A waveguide of width 4 with two bulges

x | 0 | 2 | 4 | 8 | 12 | 15 | 16 | 20 | 21 | 23 | 26 | 28
ceiling | 4 | 7 | 8 | 6 | 5 | 4 | 4 | 2 | 3 | 3 | 5 | 4
floor | 0 | 0 | 0 | 0 | 0 | 0 | 0 | 0 | 0 | 0 | 0 | 0

Two hard walls run straight between these heights, and level beyond them. Bound the eigenvalues λₙ of −∇² below the continuum.

Bounds are rounded outwards (lower ones down, upper ones up), and all levels with the potential V are rounded down. Gaps and percentages come from the printed numbers, and those over 300% keep two significant digits.

The continuum's edge is π²/16 = 0.6168503. A cross-section of width w costs at least V = π²/w², so the lowest level of −f″ + Vf is a lower bound. Trial states f(x) times the local transverse ground state instead see W = V + (π²(a² + ab + b²)/3 + (a − b)²/4)/w², where a and b are the floor's and ceiling's slopes. So every level of −f″ + Wf is an upper bound (Born–Huang).

x | w | a, b | Ww²
0 to 2 | 4 to 7 | 0, 3/2 | 7π²/4 + 9/16 = 17.83
2 to 4 | 7 to 8 | 0, 1/2 | 13π²/12 + 1/16 = 10.75
4 to 8 | 8 to 6 | 0, −1/2 | 13π²/12 + 1/16 = 10.75
8 to 12 | 6 to 5 | 0, −1/4 | 49π²/48 + 1/64 = 10.09
12 to 15 | 5 to 4 | 0, −1/3 | 28π²/27 + 1/36 = 10.26
15 to 16 | 4 | 0, 0 | π² = 9.870
16 to 20 | 4 to 2 | 0, −1/2 | 13π²/12 + 1/16 = 10.75
20 to 21 | 2 to 3 | 0, 1 | 4π²/3 + 1/4 = 13.41
21 to 23 | 3 | 0, 0 | π² = 9.870
23 to 26 | 3 to 5 | 0, 2/3 | 31π²/27 + 1/9 = 11.44
26 to 28 | 5 to 4 | 0, −1/2 | 13π²/12 + 1/16 = 10.75

At the energy edge − κ², the solution that decays on the left starts with f′/f = κ. By Sturm, a level lies lower exactly if f has a node or ends with f′/f < −κ. In unit steps, integrate with each step's least V at κ = 0.61, and with its largest W at κ = 0.55. The integration carries unrounded values.

to x | w there | least V | f′/f | largest W | f′/f
1 | 11/2 | 0.326 | 0.432 | 1.115 | 0.826
2 | 7 | 0.201 | 0.270 | 0.590 | 0.614
3 | 15/2 | 0.175 | 0.156 | 0.219 | 0.316
4 | 8 | 0.154 | 0.054 | 0.191 | 0.141
5 | 15/2 | 0.154 | −0.037 | 0.191 | 0.011
6 | 7 | 0.175 | −0.113 | 0.219 | −0.086
7 | 13/2 | 0.201 | −0.177 | 0.255 | −0.162
8 | 6 | 0.234 | −0.229 | 0.299 | −0.212
9 | 23/4 | 0.274 | −0.258 | 0.305 | −0.280
10 | 11/2 | 0.299 | −0.274 | 0.334 | −0.362
11 | 21/4 | 0.326 | −0.266 | 0.366 | −0.483
12 | 5 | 0.358 | −0.211 | 0.404 | −0.747
13 | 14/3 | 0.395 | −0.085 | 0.471 | −2.064
14 | 13/3 | 0.453 | 0.119 | 0.547 | node
15 | 4 | 0.526 | 0.340 | 0.641 | –
16 | 4 | 0.617 | 0.515 | 0.617 | –
17 | 7/2 | 0.617 | 0.580 | 0.878 | –
18 | 3 | 0.806 | 0.708 | 1.195 | –
19 | 5/2 | 1.097 | 0.885 | 1.721 | –
20 | 2 | 1.579 | 1.125 | 2.689 | –
21 | 3 | 1.097 | 0.952 | 3.352 | –
22 | 3 | 1.097 | 0.928 | 1.097 | –
23 | 3 | 1.097 | 0.924 | 1.097 | –
24 | 11/3 | 0.734 | 0.749 | 1.271 | –
25 | 13/3 | 0.526 | 0.597 | 0.851 | –
26 | 5 | 0.395 | 0.472 | 0.609 | –
27 | 9/2 | 0.395 | 0.424 | 0.531 | –
28 | 4 | 0.487 | 0.466 | 0.672 | –

The first ends above −0.61 with no node, so no level is below 0.2447. The second has a node, so λ₁ ≤ 0.3144. These and finer steps give these levels, where with V only the first is a bound:

step | levels with V | with W
1 | 0.2461, 0.4059, 0.5544, 0.5746 | 0.3127, 0.4902
1/4 | 0.2581, 0.4226, 0.5758, 0.5999 | 0.2958, 0.4684
1/32 | 0.2621, 0.4279, 0.5826, 0.6066 | 0.2914, 0.4626

Cutting off a lead 1.5 widths down with a Robin wall of coefficient κ leaves a tail that costs at least its threshold minus κ². So λₙ is at least the smaller of that and the cut region's n-th level, which finite elements bound by Lehmann–Goerisch. The same functions, with tails that decay at the rate κ, give upper bounds. Binding is the edge minus the upper bound.

n | κ | lower | upper | binding/edge | gap/binding
1 | 0.5774 | 0.283288 | 0.283289 | 54.1% | 0.00030%
2 | 0.4057 | 0.452171 | 0.452173 | 26.7% | 0.0012%
3 | 0.09106 | 0.608546 | 0.608554 | 1.34% | 0.096%
4 | 0.0132 | 0.6166723 | 0.6166756 | 0.028% | 1.9%

Neumann cuts at x = 0 and 28 leave level 5 at or above 0.7500, so exactly four levels lie below the edge. Of the binding energies of the first three, in steps of 1/32, V gives 106%, 115% and 410%, and W gives 98%, 94% and nothing.